Is there a gap in a qubit chain with the moves 001 ↔ 100 and 101 ↔ 110?

Each site of an infinite chain has the states |0⟩, |1⟩, and H = Σhᵢ, where hᵢ acts on 3 consecutive sites as P₁ + P₂ + (1/2)P₃, with orthogonal projectors on
P₁: 3|001⟩ − |100⟩
P₂: 2|101⟩ − |110⟩
P₃: the span of |011⟩, |111⟩
Bound Δ, the infimum of the positive spectrum over all finite defects and domain walls between zero-energy states.

All bounds are rounded outwards (lower ones down, upper ones up). The percentage width comes from the printed bounds, as does the percentage after “at least”, which is rounded down.

The moves conserve the count N(1). Up to period 3, the repeating pattern on which no term acts is 0.

Upper bounds. H maps a finite defect in such patterns only to other shapes and positions of it, and any positive level among these is at least Δ (z is the Bloch phase per step, tried at ±1). A search of hundreds of defects for low levels gave this example:
- …000 1 000… only hops, in steps of 2. On it 10H = 10 − 3z − 3z⁻¹. At z = 1 this is 2/5.

On 4 sites, h₁+h₂ splits the strings on which it acts into connected classes:
0001 0100 (and 1 more with this spectrum): [[9,−3], [−3,1]]/10, eigenvalues 0, 1
0011 1001 1010 1100: [[14,−3,0,0], [−3,10,0,−3], [0,0,8,−4], [0,−3,−4,3]]/10, characteristic polynomial 1000x⁴ − 3500x³ + 3940x² − 1435x + 4, eigenvalues 0.00281, 0.827, 1.09, 1.58
0101 0110: [[8,−4], [−4,7]]/10, characteristic polynomial 10x² − 15x + 4, eigenvalues (15 − √65)/20, (15 + √65)/20
0111 (and 1 more with this spectrum): 1
1011 1101 1110: [[13,−4,0], [−4,10,−4], [0,−4,7]]/10, characteristic polynomial (x − 1)(100x² − 200x + 59), eigenvalues (10 − √41)/10, 1, (10 + √41)/10

On 5 sites, h₁+h₂+h₃ has these lowest classes:
00001 00100 10000: [[9,−3,0], [−3,10,−3], [0,−3,1]]/10, eigenvalues 0, 7/10, 13/10
00011 01001 01010 01100: [[14,−3,0,0], [−3,10,0,−3], [0,0,8,−4], [0,−3,−4,8]]/10, characteristic polynomial (5x − 8)(100x³ − 240x² + 170x − 33), eigenvalues 0.318, 0.827, 1.25, 8/5
00101 00110 10001 10010 10100 11000: [[17,−4,−3,0,0,0], [−4,16,0,−3,0,0], [−3,0,10,0,−3,0], [0,−3,0,10,0,−3], [0,0,−3,0,9,−4], [0,0,0,−3,−4,3]]/10, characteristic polynomial (10x − 7)(10x − 13)(1000x⁴ − 4500x³ + 6360x² − 2805x + 8), eigenvalues 0.00287, 7/10, 0.883, 13/10, …
00111 10011 10101 10110 11001 11010 11100: [[19,−3,0,0,0,0,0], [−3,15,0,0,−3,0,0], [0,0,16,−4,−4,0,0], [0,0,−4,15,0,−4,0], [0,−3,−4,0,12,0,−3], [0,0,0,−4,0,10,−4], [0,0,0,0,−3,−4,8]]/10, eigenvalues 0.322, 0.871, 1.01, 1.37, …
01011 01101 01110: [[13,−4,0], [−4,15,−4], [0,−4,12]]/10, characteristic polynomial 100x³ − 400x² + 499x − 194, eigenvalues 0.792, 1.25, 1.96
10111 11011 11101 11110: [[18,−4,0,0], [−4,15,−4,0], [0,−4,15,−4], [0,0,−4,12]]/10, characteristic polynomial 100x⁴ − 600x³ + 1293x² − 1179x + 382, eigenvalues 0.801, 1.21, 1.79, 2.20

A short certificate, checked exactly, is M = 0.2{h₁,h₂} + 0.8{h₂,h₃} + {h₁,h₃} + ΣᵢΣ_P aᵢ(P) g(P) Pᵢ ≥ 0, where h = Σg(P) P:
projector | g | a₁, a₂, a₃ | g − Σa
P₁ | 1 | 0.27, 0.03, 0.34 | 0.36
P₂ | 1 | 0.3, 0.09, 0.25 | 0.36
P₃ | 1/2 | 0.4, 0.3, −0.56 | 0.36
The anticommutators have total weight 1 at each distance up to 2, as in H², and farther terms commute and have products ≥ 0. So the translates of M add up to at most H² − 0.36H, and Δ ≥ 0.36.

Lower bounds. Let εₘ be the least nonzero level of m consecutive terms with open ends. Terms more than 2 apart commute, so their products are ≥ 0, and ‖h‖ ≤ 1. Squaring the block and adding its translates, as Knabe did, then gives Δ ≥ (mεₘ − 2²)/(m − 2), which no length below makes positive. More flexibly, a semidefinite program makes Σᵢⱼhᵢhⱼ/(m − |i − j|) − γΣhᵢ/m + Y⊗1 − 1⊗Y ≥ 0 on the block, where Y acts on the excited states of m − 1 terms, within each class of strings that they connect. Over all translates Y cancels and only distant products are missing, so H² ≥ γH and Δ ≥ γ.
m | largest matrix | εₘ ≥ | in the class of | unknowns in Y | γ | seconds
3 | 7 | 0.00287 | 00101 | 23 | 0.399999 | 0.07
4 | 13 | 0.00290 | 000011 | – | not run | 0.01
5 | 24 | 0.00290 | 0000101 | – | not run | 0.02
6 | 46 | 0.00290 | 00000011 | – | not run | 0.02
7 | 86 | 0.00290 | 000000101 | – | not run | 0.04
8 | 166 | 0.00290 | 0000000011 | – | not run | 0.09
9 | 314 | 0.00290 | 00000000101 | – | not run | 0.3

What mattered at m = 3. Each version of that inequality is limited by a worst block state (uncertified), whose products at distance 0, 1, … add up to about the best γ, in units of its energy. With Y = 0 it has 39, 58, 3% of its energy on successive terms, whereas Y forces equal shares.
version | % of its energy in the leading parts of h | products by distance | γ
Y = 0 | P₃: 55, P₁: 44, P₂: 1 | 0.727, −0.999, −0.059 | none
full | P₁: 100 | 1.000, ≈0, −0.600 | 0.399999

So 0.399999 ≤ Δ ≤ 2/5, a width of under 0.001% of the upper bound. The level ε₉ ≤ 0.00291, with 28, 68, 3, 1, <1, ≈0, ≈0, ≈0, ≈0% of its energy on successive terms, lies at least 99% below Δ: the ends put it inside the bulk gap.